Two unequal rooms joined by two doors

The hard box 0 < x < 13, 0 < y < 11 has a thin hard wall at x = 7, open for 0 < y < 1 and 4 < y < 9. Bound the lowest levels of the continuum −∇².

Bounds, including those on the lowest level's shift, are rounded outwards (lower ones down, upper ones up). Gaps, percentages and the shift come from the printed numbers.

Without the wall, the first levels are 290π²/20449 = 0.1400 and 653π²/20449 = 0.3152. With the doors shut, the first is 170π²/5929 = 0.282987. At energy E, the mode sin qy with q = mπ/11 has κ = √(q² − E), and with unit value at the wall and zero at both ends, its slope drops there by D = κ(coth 7κ + coth 6κ).

Weinstein's method lowers the levels by relaxing ψ = 0 on the wall to the single condition ∫gψ dy = 0. Take g = 2 on (1.25, 3.75), 12 on (3.75, 4), 10 on (9, 9.25) and 1 on (9.25, 11), so that G = ∫g sin qy dy = [2 cos(5q/4) + 10 cos(15q/4) − 12 cos(4q) + 10 cos(9q) − 9 cos(37q/4) − cos(11q)]/q. At E = 0.207:

m | κ | D | G | G²/D ≤
1 | 0.354165i | −0.6732 | 7.591 | −85.59
2 | 0.345352 | 0.70737 | 3.9422 | 21.98
3 | 0.7260 | 1.4523 | 6.4929 | 29.03
4 | 1.048 | 2.096 | −5.227 | 13.04
5 | 1.3536 | 2.707 | −0.796 | 0.24
6 | 1.652 | 3.304 | −1.730 | 0.91
7 | 1.9467 | 3.893 | 1.359 | 0.48
8 | 2.239 | 4.478 | 2.852 | 1.82
9 | 2.530 | 5.060 | −3.492 | 2.41
10 | 2.8195 | 5.639 | −1.661 | 0.49

The later terms add at most 14.99, for a total of at most −0.2. A negative total means that the constraint removes the one level below E, so λ₁ ≥ 0.207. From above, let ψ solve −∇²ψ = Eψ in each room. Across the doors it is piecewise linear, with 0 at the ends and 0 at 0.5, 4 at 4.5, 6 at 6.5 and 3 at 8.5. Its transform is F = [−8 sin(4q) + 7 sin(9q/2) + 5/2 sin(13q/2) + 9/2 sin(17q/2) − 6 sin(9q)]/q². At E = 0.215:

m | κ | D | F | F²D ≤
1 | 0.365285i | −0.8133 | 18.894 | −290.3
2 | 0.3336 | 0.6859 | −7.998 | 43.9
3 | 0.7205 | 1.441 | −8.338 | 100.2
4 | 1.044 | 2.088 | 5.434 | 61.7
5 | 1.3506 | 2.701 | 1.038 | 3.0
6 | 1.6497 | 3.299 | 0.862 | 2.5
7 | 1.9447 | 3.889 | −0.940 | 3.5
8 | 2.237 | 4.474 | −1.755 | 13.8
9 | 2.528 | 5.056 | 0.628 | 2.0
10 | 2.818 | 5.636 | 0.233 | 0.4

The later terms add at most 54.0, for a total of at most −5.3. This has the sign of ∫|∇ψ|² − Eψ², so λ₁ ≤ 0.215. With several functions of each kind the sums become matrices, whose negative eigenvalues count the levels. The first row below starts afresh, with a constant g on each piece of wall and a single hat function in each door, and later rows subdivide these, most finely near the wall's tips.

functions g, ψ | λ₁ | λ₂ | λ₃ | λ₄ | λ₁'s gap/shift | time
2, 2 | 0.193 to 0.228 | 0.3184 to 0.3235 | 0.494 to 0.517 | 0.571 to 0.583 | 48% | 0.1 s
10, 7 | 0.2087 to 0.2129 | 0.3203 to 0.3210 | 0.5015 to 0.5049 | 0.5739 to 0.5756 | 5.8% | 0.2 s
19, 16 | 0.20985 to 0.21074 | 0.3205 to 0.3207 | 0.5021 to 0.5028 | 0.5742 to 0.5746 | 1.2% | 0.3 s
38, 35 | 0.210189 to 0.210285 | 0.3205 to 0.3206 | 0.5023 to 0.5025 | 0.5743 to 0.5744 | 0.13% | 0.4 s

The shift of λ₁ from the shut room is 0.07270 to 0.07280, and the table divides by the first. That is 51% of what removing the wall would give, with 55% of it open.